Thermal correlation of the spin-½ XY antiferromagnet on the honeycomb lattice with two types of bond at T = 8

The infinite honeycomb lattice has sites A and B in each cell (x,y). With a bare letter meaning cell 0, the bonds of type 1 are the translates of A–B and A–B(−1,0); those of type 2 are the translates of A–B(0,−1). Each site has Pauli matrices X, Y, Z, and H is the sum of XᵢXⱼ + YᵢYⱼ over bonds of type 1 and (1/4) XᵢXⱼ + (1/4) YᵢYⱼ over bonds of type 2. Bound ⟨X₁X₂⟩, where spin 1 is on A and spin 2 is on B, in any equilibrium state at temperature T = 8 that has all of H's symmetries.

Bounds are rounded outwards (lower ones down, upper ones up), unless marked "about". Gaps come from the printed numbers.

In equilibrium no local operator a can lower the free energy, which gives the energy–entropy balance ⟨a†[H,a]⟩/T ≥ ⟨a†a⟩ ln(⟨a†a⟩/⟨aa†⟩). The right side is convex, and so at least its tangent (1 + t)⟨a†a⟩ − c⟨aa†⟩ whenever c ≥ eᵗ.

Number the nearby sites 3 = B(−1,0), 4 = B(0,−1), 5 = A(1,0), 6 = A(0,1). Then [H, X₁] = −2iZ₁Y₂ − 2iZ₁Y₃ − (1/2)iZ₁Y₄ and [H, Z₁] = −2iY₁X₂ + 2iX₁Y₂ − 2iY₁X₃ + 2iX₁Y₃ − (1/2)iY₁X₄ + (1/2)iX₁Y₄, and so on. Symmetry, with complex conjugation, reduces the averages needed below to m₁ = ⟨X₁X₂⟩, m₂ = ⟨Z₁Z₂⟩, m₃ = ⟨X₁X₄⟩, m₄ = ⟨X₂X₃⟩ and m₅ = ⟨X₂X₄⟩. Each inequality is scaled to whole numbers.

For a lower bound:
a = X₁X₂ + Y₁Y₂ − Z₁Z₂ has ⟨a†a⟩ = 3 + 4m₁ − 2m₂, ⟨aa†⟩ = 3 + 4m₁ − 2m₂ and ⟨a†[H,a]⟩ = −16m₁ − 4m₃ − 16m₄ − 4m₅, and with t = 0, c = 1 gives −4m₁ − m₃ − 4m₄ − m₅ ≥ 0.
a = X₂ − X₁ − iY₁Z₂ + iZ₁Y₂ has ⟨a†a⟩ = 4 − 8m₁ − 4m₂, ⟨aa†⟩ = 4 + 4m₂ and ⟨a†[H,a]⟩ = 8 − 32m₁ − 8m₂ − 4m₃ + 16m₄ + 4m₅, and with t = 1/2, c = 5/3 gives 10 + 48m₁ + 70m₂ − 3m₃ + 12m₄ + 3m₅ ≥ 0.
a = Z₂ − iX₁Y₂ + iY₁X₂ − Z₁ has ⟨a†a⟩ = 4 − 8m₁ − 4m₂, ⟨aa†⟩ = 4 + 8m₁ − 4m₂ and ⟨a†[H,a]⟩ = 16 − 48m₁ − 16m₂ − 4m₃ + 16m₄ + 4m₅, and with t = 1, c = 11/4 gives 10 + 64m₁ − 10m₂ − m₃ + 4m₄ + m₅ ≥ 0.
Added with weights 10, 1, 7, these make 80 + 456m₁ − 20m₃ ≥ 0. As no m exceeds 1 in size, m₁ ≥ −25/114, about −0.219.

For an upper bound:
a = X₁X₂ + Y₁Y₂ + Z₁Z₂ has ⟨a†a⟩ = 3 − 4m₁ − 2m₂, ⟨aa†⟩ = 3 − 4m₁ − 2m₂ and ⟨a†[H,a]⟩ = −16m₁ − 4m₃ + 16m₄ + 4m₅, and with t = 0, c = 1 gives −4m₁ − m₃ + 4m₄ + m₅ ≥ 0.
a = X₂ − X₁ + iY₁Z₂ − iZ₁Y₂ has ⟨a†a⟩ = 4 + 4m₂, ⟨aa†⟩ = 4 − 8m₁ − 4m₂ and ⟨a†[H,a]⟩ = −8 − 16m₁ − 8m₂ − 4m₃, and with t = −1/8, c = 23/26 gives −25 − 236m₁ − 209m₂ − 13m₃ ≥ 0.
a = Z₂ + iX₁Y₂ − iY₁X₂ − Z₁ has ⟨a†a⟩ = 4 + 8m₁ − 4m₂, ⟨aa†⟩ = 4 − 8m₁ − 4m₂ and ⟨a†[H,a]⟩ = −16 − 48m₁ + 16m₂ − 4m₃ − 16m₄ − 4m₅, and with t = −1/8, c = 23/26 gives −51 − 522m₁ + 51m₂ − 13m₃ − 52m₄ − 13m₅ ≥ 0.
Added with weights 46, 1, 4, these make −229 − 2508m₁ − 5m₂ − 111m₃ − 24m₄ − 6m₅ ≥ 0. As no m exceeds 1 in size, m₁ ≤ −83/2508, about −0.033.

Imposing this for every a on k connected sites, at 12 equally spaced t up to ±0.55, with stationarity and positive density matrices on k + 1 sites, is a semidefinite program. Gaps are relative to the size of a 14-site cluster's uncertified −0.12.
k | shapes of k sites | unknown averages | m₁ ≥ | m₁ ≤ | gap | time
1 | 1 | 4 | −1.000 | 0.127 | 939% | 0.1 s
2 | 2 | 8 | −0.164 | −0.091 | 61% | 0.2 s
3 | 2 | 73 | −0.143 | −0.108 | 29% | 1 s

At k = 3, the range is [−0.708, 0.708] without the balance inequalities, [−0.222, −0.108] with only the negative t, [−0.144, −0.091] with only the positive t, and [−0.147, −0.106] with four t up to ±0.45. Leaving out stationarity changes neither end by as much as 0.001. At other temperatures, with the t spaced to suit, it is [−0.033, −0.030] at T = 32, [−0.067, −0.058] at T = 16, [−0.323, −0.179] at T = 4 and [−0.609, −0.240] at T = 2.